Quantum bond vibrations in a C₁₈H₁₂⁻ skeleton with one five-membered ring, two six-membered rings and one eight-membered ring

In a Su–Schrieffer–Heeger model without Coulomb terms, 19 π electrons in all, each of spin ½, move on 18 carbon atoms, bonded along 1–2–3–4–5–6–7–8–1, 3–14–13–12–11–4, 5–9–10–11, 9–18–17–16–15–10. The one-electron matrix h has −t on each of the 21 bonds, and each t is the coordinate of its own untruncated oscillator, with the potential (t − 1)²/κ and the quantum ω. In units of an unstrained bond's hopping, κ = 1 and ω = 0.1. Enclose the ground energy E, counted from the free oscillators' zero-point energy.

Bounds are rounded outwards (lower ones down, upper ones up), and both terms of a bond's energy are rounded so as to lower it. The tables' gaps come from the printed numbers.

At t = 1, det(x + h) = x¹⁸ − 21x¹⁶ + 180x¹⁴ − 2x¹³ − 821x¹² + 22x¹¹ + 2174x¹⁰ − 96x⁹ − 3410x⁸ + 210x⁷ + 3080x⁶ − 240x⁵ − 1459x⁴ + 134x³ + 281x² − 28x − 4. The occupied Hückel levels are −2.557, −2.014, −1.798, −1.568, −1.342, −1.186, −0.938, −0.707, −0.191, 0.081, the last singly, which before rounding give −24.520. A Lewis structure that doubles 1–2, 3–4, 5–6, 7–8, 9–10, 11–12, 13–14, 15–16, at t = 2, gives E ≤ −8·3 = −24.

At any geometry the electrons' energy is at least −tr|X| + μ, with X = h − μ, and tr|X| ≤ tr(A + XA⁻¹X)/2 for every matrix A > 0. That is quadratic in the t's, so H lies above a set of softened harmonic oscillators. For μ = 0 and a diagonal A, each atom adds −A/2. A bond gains −ct², with c the mean of 1/A on its two atoms, and its ground energy is −c/(1 − κc) + (ω/2)(√(1 − κc) − 1).
A = 2.5, as in McClelland's bound, gives E ≥ −18·1.25 − 21(0.6667 + 0.0113) = −36.738. Better, take A = 2.4 on the twelve atoms with two bonds and 2.8 on the six atoms with three bonds:
nine bonds of type 2–2: c = 5/12, 1 − κc = 7/12, energy −0.7143 − 0.0119
six bonds of type 2–3: c = 65/168, 1 − κc = 103/168, energy −0.6311 − 0.0109
six bonds of type 3–3: c = 5/14, 1 − κc = 9/14, energy −0.5556 − 0.01
So E ≥ −(12·2.4 + 6·2.8)/2 − 9·0.7262 − 6·0.642 − 6·0.5656 = −36.5814.

From above, relaxing the bonds to t = 1 + κp, with p the bond order, moves the levels to −3.93, −3.23, −2.91, −2.52, −2.09, −1.92, −1.53, −1.18, −0.44, 0.28, at an elastic cost of 7.375. From the unrounded levels, that determinant gives E ≤ −31.857, and mixing in states with one phonon and one electron–hole pair gives E ≤ −31.948 (40 ms). The tables give upper minus lower bound relative to the upper bound's gain over Hückel, here 7.428. The choice A = |X|, with μ at the Fermi level, makes the inequality exact at one geometry, but here μ lies on the half-filled level, so |X| is singular. The first two rows are worked above, and the last bound is a separate certificate with a full matrix A.
A | E ≥ | gap
a number | −36.738 | 64%
by number of bonds | −36.5814 | 62%
optimized (0.2 s) | −32.522 | 7.7%

The optimized A leaves frequencies of 0.09 to 0.80 times ω. Against the determinant it loses 0.665, 38% of that in the potential's minimum and 62% in zero-point energy, while the phonon admixture gains 0.091. Uncertified:
bonds | relaxed t | mean t in the lower bound
1–2 | 1.78 | 1.73
1–8 | 1.50 | 1.53
2–3 | 1.39 | 1.42
3–4 | 1.51 | 1.49
3–14 | 1.66 | 1.63
4–5 | 1.43 | 1.45
4–11 | 1.58 | 1.56
5–6 | 1.62 | 1.58
5–9 | 1.44 | 1.44
6–7 | 1.58 | 1.61
7–8 | 1.70 | 1.64
9–10 | 1.56 | 1.55
9–18 | 1.58 | 1.57
10–11 | 1.39 | 1.39
10–15, 16–17 | 1.61 | 1.60
11–12 | 1.59 | 1.59
12–13 | 1.69 | 1.67
13–14 | 1.62 | 1.63
15–16 | 1.70 | 1.70
17–18 | 1.71 | 1.71

one change | range of relaxed t | E ≥, optimized A | E ≤ | gap
ω = 0.03 | as above | −32.228 | −31.885 | 4.7%
ω = 0.3 | as above | −33.303 | −32.103 | 16%
ω = 0.5 | as above | −34.011 | −32.233 | 23%
ω = 1 | as above | −35.614 | −32.491 | 39%
κ = 0.1 | 1.04 to 1.07 | −25.374 | −25.264 | 15%
κ = 0.2 | 1.08 to 1.14 | −26.181 | −26.008 | 12%
κ = 0.3 | 1.13 to 1.22 | −26.981 | −26.751 | 10%
κ = 1.2 | 1.45 to 1.95 | −34.111 | −33.435 | 7.6%
κ = 1.5 | 1.53 to 2.21 | −36.506 | −35.668 | 7.5%